Bose–Bose mixture on the star lattice at filling 1/2 + 1/4

Each site of the infinite star lattice (the 3.12.12 tiling, whose triangles are joined by link bonds) holds any number of bosons a and b, with n = n_a + n_b. A site has 2 triangle bonds and 1 link bond.
H = −Σ_triangle K_ij − ½ Σ_link K_ij + Σ u_i, with K_ij = a_i†a_j + ¼b_i†b_j + h.c. and u = ¾n_a(n_a − 1) + (3/2)n_b(n_b − 1) − ¾n_a n_b.
Bound e, the lowest energy per site at mean density ⟨n_a⟩ = 1/2 and ⟨n_b⟩ = 1/4.

Bounds and percentage ranges are rounded outwards (lower ends down, upper ends up), and the tail's coefficients down. Gaps and other percentages come from the printed numbers.

Anderson's bound writes H as a sum of overlapping cluster Hamiltonians h, each at least its lowest level. A chemical potential handles the density: replacing u by v = u + 2.19n_a + 1.02n_b shifts e by 1.35. Each h conserves N = Σ n, so small N can be diagonalized (levels at or near the minimum are rounded down, to certified floors). For the tail of large N, h is bounded by a sum of one-site floors, since K_ij ≤ κ_i + κ_j with κ = n_a + ¼n_b, and minimizing over the composition gives u ≥ (21/64)n² − ¾n_a − (3/2)n_b. Of the coefficients of n_a and n_b, the lower is used for n.
A triangle bond has h = −K₁₂ + 0.4(v₁ + v₂). On |a, b⟩, |ab, 0⟩ (symmetrized) it is [1.284, −5/4; −5/4, 0.984]. For N = 0…6 the lowest levels, with their (N_a, N_b), are 0, −0.124 (1, 0), −0.125 (1, 1), −0.126 (2, 1), 0.06 (2, 2), 0.199 (3, 2), 0.629 (4, 2). For whole n the floor is 0.13125n² − 0.442n ≥ 0.6n − 2.068 on each end, so h ≥ 0.6N − 4.136, which is at least 0.064 from N = 7 on.
A link bond has 1/2 times the h of a triangle bond.
So e ≥ −1.35 − 0.126 + 1/2 × (−0.063) ≥ −1.508.

For the star of bonds around a site, let h be 0.62u + 1.14n_a + 0.54n_b at the centre, plus the mean of 0.34u + 0.91n_a + 0.35n_b − K over its 2 triangle neighbours, plus 0.04u + 0.22n_a + 0.06n_b − 0.25K for its link neighbour. For N = 0…6 the lowest levels, with their (N_a, N_b), are 0, −0.058 (1, 0), −0.041 (1, 1), −0.0597 (2, 1), −0.028 (2, 2), −0.011 (3, 2), 0.048 (3, 3), and none is below 0.094 from there to N = 18. For whole n the floor is 0.20343n² − 0.7025n ≥ 0.2n − 0.99128 on the centre, 0.055781n² − 0.205n ≥ 0.2n − 0.72751 on each of 2 tips and 0.013125n² − 0.0625n ≥ 0.2n − 1.3125 on one tip, so h ≥ 0.2N − 3.7588, which is at least 0.0412 from N = 19 on. The stars add up to H with u replaced by u + 2.27n_a + 0.95n_b, so e ≥ −1.3725 − 0.0597 ≥ −1.433.

Trial states bound e from above. The best Gutzwiller product of one-site states that was found has probabilities P(0), P(1), … ≈ 0.458, 0.368, 0.143, 0.028, 0.003, <0.001, … with |⟨a⟩| = 0.70 and |⟨b⟩| = 0.46. From its unrounded amplitudes, on-site energy 0.012 and hopping −1.347 give e ≤ −1.335. Products of clusters of 2 sites, holding 1/3 of the triangle bonds and 1/3 of the link bonds, give −1.340.

In the table, a cluster's bonds first have equal weights within a class, each with its share of its ends. Then each u, n_a, n_b and bond gets its own weight. The chemical potential is optimized for every entry. Sectors up to the listed N (lower for a row's smaller clusters) are certified one by one, on symmetric states, which hold the lowest level by Perron–Frobenius. A star's rim is the bonds among its tips. Gaps from the reweighted bounds to −1.340 are relative to T = 1.35, the size of the hopping energy in the cluster product.
clusters | sites | N ≤ | states in the largest sector | e ≥ (equal) | e ≥ (reweighted) | gap | seconds
bonds | 2, 2 | 18 | 50 | −1.506 | −1.506 | 12% | 1
pairs of adjacent bonds of one class + link bonds | 3, 2 | 11 | 300 | −1.467 | −1.454 | 8.4% | 1
triangles + link bonds | 3, 2 | 11 | 104 | −1.465 | −1.452 | 8.3% | 0.6
stars | 4 | 18 | 24650 | −1.434 | −1.433 | 6.9% | 46
stars with their rims | 4 | 18 | 24650 | −1.434 | −1.432 | 6.8% | 58

Once averaged over the lattice's symmetries, a state has the same ⟨n⟩, ⟨u⟩ and ⟨K⟩ throughout each class, and reweighting exploits that. The optimum of the equally weighted stars with their rims has these uncertified averages:
part | averages | its best share of the class's u or K
α: 1 site of degree 3 | ⟨n⟩ = 0.75, ⟨u⟩ = −0.045 | 0.52
β: 2 sites of degree 2 | ⟨n⟩ = 0.77, ⟨u⟩ = −0.055 | 0.45
γ: 1 site of degree 1 | ⟨n⟩ = 0.66, ⟨u⟩ = −0.053 | 0.03
2 triangle bonds α–β | ⟨K⟩ = 1.12 | 0.84
1 link bond α–γ | ⟨K⟩ = 1.04 | 1.00
1 triangle bond β–β | ⟨K⟩ = 1.13 | 0.16
After reweighting, ⟨u⟩ = −0.050 to −0.048 on sites, ⟨K⟩ = 1.11 on triangle bonds and ⟨K⟩ = 1.11 on link bonds. Leaving the weights of n, of u or of the bonds unoptimized gives −1.434, −1.434 or −1.433. With all weights free, also making equivalent sites agree on every P(n) up to n = 4 adds nothing visible. Thus −1.432 ≤ e ≤ −1.340, and the Gutzwiller bound is too high by 0.37% to 7.2% of T.

With the hopping scaled by s, using reweighted triangles + link bonds:
s | e ≥ | Gutzwiller e ≤
1/4 | −0.440 | −0.376
1/2 | −0.768 | −0.676
3/4 | −1.107 | −1.001
5/4 | −1.799 | −1.673
3/2 | −2.148 | −2.015
2 | −2.847 | −2.704
As e is concave in s, the true hopping energy at s = 1 is at least (−2.847 + 1.34)/1 = −1.507 and at most (−1.34 + 0.44)/0.75 = −1.2.